Orientation of methylstannane in 200 kV/cm and 400 GW/cm²

Treat methylstannane (SMILES [CH3][SnH3]) as a rigid symmetric top with B = 6.702 GHz. A static field of 200 kV/cm acts on its dipole of 0.74 D, and a nonresonant laser of 400 GW/cm², polarized along that field, acts on its polarizability anisotropy of 1.7 Å³ (B3LYP/def2-SVPD). The coupling is 0.5034 GHz per D·kV/cm and 0.3163 GHz per Å³·GW/cm². In units of B, rounded, with constants dropped and nuclear spin ignored,

H = J² − 11.1 cos θ − 32.1 cos²θ,

where θ is the angle between axis and field. The angular momentum J has projection M = 2 on the field and K = 1 on the axis. Bound the lowest energy E in this sector, and its ⟨cos θ⟩. All claims are about this model, not about experiment.

Bounds, including derived ones and the tabulated min U and max U, are rounded outwards (lower ones down, upper ones up). Slacks come from the printed numbers.

Put c = cos θ and write the state's θ dependence as (1 − c)^(1/2)(1 + c)^(3/2)f(c). Then H takes f to −(1 − c²)f″ + (−2 + 6c)f′ + (6 − 11.1c − 32.1c²)f. Dropping the derivatives gives E ≥ −37.20, from c = 1. The field-free state f = 1 has ⟨c⟩ = 1/3 and ⟨c²⟩ = 5/21, so E ≤ −5.34.

For f = exp(∫W dc) the local energy is

U = 6 − 11.1c − 32.1c² + (−2 + 6c)W − (1 − c²)(W′ + W²),

and Barta's inequalities put E between its least and greatest values on [−1, 1]. The least is concave in W, so finding a good polynomial W is a convex problem.

W = 1.8 gives U = −0.84 − 0.3c − 28.86c², with minima −29.4 at c = −1 and −30.0 at c = 1.

W = 2.67 + 2.2c gives U = −8.6689 − 11.228c − 14.4111c² + 11.748c³ + 4.84c⁴, with minima −18.760 at c = −1 and −18.902 at c = 0.83.

W = 3.4593 + 2.1345c − 0.8978c² gives U ≈ −15.01986 − 7.58535c − 1.74071c² + 11.41806c³ − 2.46147c⁴ − 3.83271c⁵ + 0.80604c⁶, with minima −18.4160 at c = −1, −18.4159 at c = 0.75 and −18.4160 at c = 1.

In the table, Ritz's upper bound uses a polynomial f of one degree more than W. Degree 25 gives E ≤ −18.36291042, which is 13.0 below the field-free state's energy. Slack is the distance from min U up to that bound, relative to 13.0. The moments are those of the dual optimum, an uncertified distribution on the lowest points of U.

degree of W | min U | slack | max U | Ritz | ⟨c⟩ | ⟨c²⟩ | time
0 | −30 | 90% | 0 | −12.9 | 0.333 | 1.000 | 30 ms
1 | −18.91 | 4.2% | −6 | −16.4 | 0.791 | 0.694 | 40 ms
2 | −18.416 | 0.41% | −13.0 | −17.85 | 0.814 | 0.684 | 70 ms
3 | −18.3664 | 0.027% | −16.6 | −18.25 | 0.816 | 0.683 | 100 ms
5 | −18.362936 | 0.00020% | −16.2 | −18.3610 | 0.816 | 0.683 | 200 ms
7 | −18.36291073 | 2.4×10⁻⁶% | −13.4 | −18.362896 | 0.816 | 0.683 | 300 ms

The state of degree 25 has ⟨c⟩ = 0.816 and ⟨c²⟩ = 0.683. Altogether −18.36291073 ≤ E ≤ −18.36291042, or about −123.1 GHz for methylstannane. Barta's lower bound is closer than Ritz's upper one at degree 1, 2, 3, 5 and 7. The constant W = 11.1/6 would make U flat, and the bound exact, if the cos²θ coupling were W² ≈ 3.42 in place of 32.1.

E is concave in the coupling x = 11.1 of cos θ, with slope −⟨cos θ⟩. Lower bounds on either side (each from its own W), with the Ritz bound at x (rounded up), therefore enclose the slope. W of degree 0 gives E ≥ −20 at x = −18.9 and E ≥ −44 at 41.1, so (−20 + 18)/30 ≤ ⟨cos θ⟩ ≤ (−18 + 44)/30, or −0.07 ≤ ⟨cos θ⟩ ≤ 0.87. W of degree 1 gives E ≥ −11.2 at x = 1.1 and E ≥ −26.9 at 21.1, so (−11.2 + 18.3)/10 ≤ ⟨cos θ⟩ ≤ (−18.3 + 26.9)/10, or 0.71 ≤ ⟨cos θ⟩ ≤ 0.86. W of degree 7 gives E ≥ −18.338429 at x = 11.07 and E ≥ −18.3873942 at 11.13, so (−18.338429 + 18.3629104)/0.03 ≤ ⟨cos θ⟩ ≤ (−18.3629104 + 18.3873942)/0.03, or 0.816046 ≤ ⟨cos θ⟩ ≤ 0.816127. The mean dipole of methylstannane along the field is between 0.603874 and 0.603934 D.

Gaps and ratios use the printed bounds unless stated. Intermediate decimals and uncertified values are each rounded from full precision. The final lower bound is the table's at degree 7.